Is Seidl's plan optimal for five electrons with a softened Coulomb repulsion?

On a continuous line, the unit cells from x = 0 to 9 have constant densities ρ = A 0.9, B 0.6, C 0.5, D 0.5, E 0.6, F 0.9, G 0.5, H 0.3, J 0.2. Pairs at distance d repel with w = 1/√(d² + 6.25). V is the least mean repulsion of any plan, a joint distribution of the 5 positions with density ρ.

Bounds on V are rounded outwards (lower ones down, upper ones up), and percentages come from the printed numbers. Numbers after “at least” are rounded down, and those after “within” up, as is the constant κ.

With ∫xρ = 19.2 and ∫x²ρ ≈ 103.067, the mean d² of a pair is at most (1/2)(103.067 − 368.64/5) ≈ 14.67, which would need a fixed centre of mass. As w is falling and convex in d², V ≥ 2.186.

The running totals of ρ are 0.9, 1.5, 2, 2.5, 3.1, 4, 4.5, 4.8, 5. Seidl's plan puts particles where they reach t, t + 1, t + 2, t + 3 and t + 4, for t uniform in (0, 1), moving linearly through
t | positions | repulsion, at the unrounded positions
0 | 0, 1.17, 3, 4.83, 6 | 2.629
0.1 | 0.11, 1.33, 3.2, 5, 6.2 | 2.615
0.5 | 0.56, 2, 4, 5.44, 7 | 2.576
0.8 | 0.89, 2.6, 4.5, 5.78, 8 | 2.494
0.9 | 1, 2.8, 4.67, 5.89, 8.5 | 2.446
1 | 1.17, 3, 4.83, 6, 9 | 2.410
Integrating over t gives V ≤ 2.55053. The plan would be optimal if w were convex in d, but w is concave below d ≈ 1.77. The tangent at d = 3.19 stays under w down to 0, and using it on that stretch makes w convex and gives V ≥ 2.49798. The two differ because neighbours come within 1.17.

A plan on cell centres becomes a continuous one, with the same distances, when all particles slide together across their cells. This one gives V ≤ 2.556:
probability | cells | d | repulsion, rounded
0.3 | ABDFG | 1, 3, 5, 6, 2, 4, 5, 2, 3, 1 | 2.603
0.1 | ABEEH | 1, 4, 4, 7, 3, 3, 6, 0, 3, 3 | 2.508
0.2 | ACDFG | 2, 3, 5, 6, 1, 3, 4, 2, 3, 1 | 2.680
0.1 | ACEFH | 2, 4, 5, 7, 2, 3, 5, 1, 3, 2 | 2.525
0.2 | ACEFJ | 2, 4, 5, 8, 2, 3, 6, 1, 4, 3 | 2.384
0.1 | BBEFH | 0, 3, 4, 6, 3, 4, 6, 1, 3, 2 | 2.584

For a lower bound, take any plan and round each coordinate up or down at random, independently and without bias, to a mesh of spacing h. That adds a variance of h²/6 on average, so if w″ ≤ κ the repulsion rises by at most κh²/6 for each pair, or 5κh²/3 in all. Here w″ peaks at d² = 9.375, and κ = 0.013 suffices. Whatever the plan, each cell's weight goes equally to its ends, giving node occupations m. So for any potential u on the nodes, the rounded plan costs at least the mesh bound, Σmu + min(repulsion − Σu), minimized over all their configurations. For h = 1, with an optimal u rounded:
x = 0, 1, 2, 3, 4, 5, 6, 7, 8, 9: m = 0.45, 0.75, 0.55, 0.5, 0.55, 0.75, 0.7, 0.4, 0.25, 0.1; u = 0.189, 0.336, 0.425, 0.485, 0.493, 0.477, 0.407, 0.271, 0.124, 0
Rounded down, Σmu is 1.8665 and the minimum is 0.6690, with particles at 1, 2, 5, 5 and 8.

Finer meshes, with upper bounds from sliding plans across cells of side h (the best of which stands for V in gap/V), give
h | nodes | mesh bound | 5κh²/3, rounded up | V ≥ | V ≤ | gap/V | time
1 | 10 | 2.535 | 0.022 | 2.513 | 2.556 | 1.7% | 0.03 s
1/2 | 19 | 2.5427 | 0.0055 | 2.5372 | 2.5484 | 0.44% | 0.1 s
1/4 | 37 | 2.54445 | 0.00136 | 2.54309 | 2.54587 | 0.11% | 1 s
1/8 | 73 | 2.54490 | 0.00034 | 2.54456 | 2.54526 | 0.028% | 23 s

In the finest mesh plan, particles can coincide, and the centre of mass has variance 0.10, against 0.26 in Seidl's. A particle's mean distance to its nearest neighbour, by its cell, is (uncertified)
cell | A | B | C | D | E | F | G | H | J
Seidl's plan | 1.45 | 1.39 | 1.66 | 1.66 | 1.29 | 1.33 | 1.34 | 1.89 | 2.61
mesh plan | 1.63 | 0.80 | 1.33 | 1.21 | 0.75 | 0.94 | 0.91 | 2.41 | 2.91

The best of these bounds are 2.54456 ≤ V ≤ 2.54526, so Seidl's plan is too high by at least 0.20%. Changing the range in w = 1/√(d² + s), and taking the better of the mesh h = 1/8 and the bounds from Seidl's plan:
s | V ≥ | V ≤ | Seidl's plan | which is
1 | 3.50542 | 3.50572 | 3.50572 | within 0.0086%, but not proved optimal
2.25 | 3.1511 | 3.1525 | 3.1525 | within 0.045%, but not proved optimal
16 | 1.9296 | 1.9300 | 1.9386 | too high by at least 0.44%
56.25 | 1.2032 | 1.2034 | 1.2070 | too high by at least 0.29%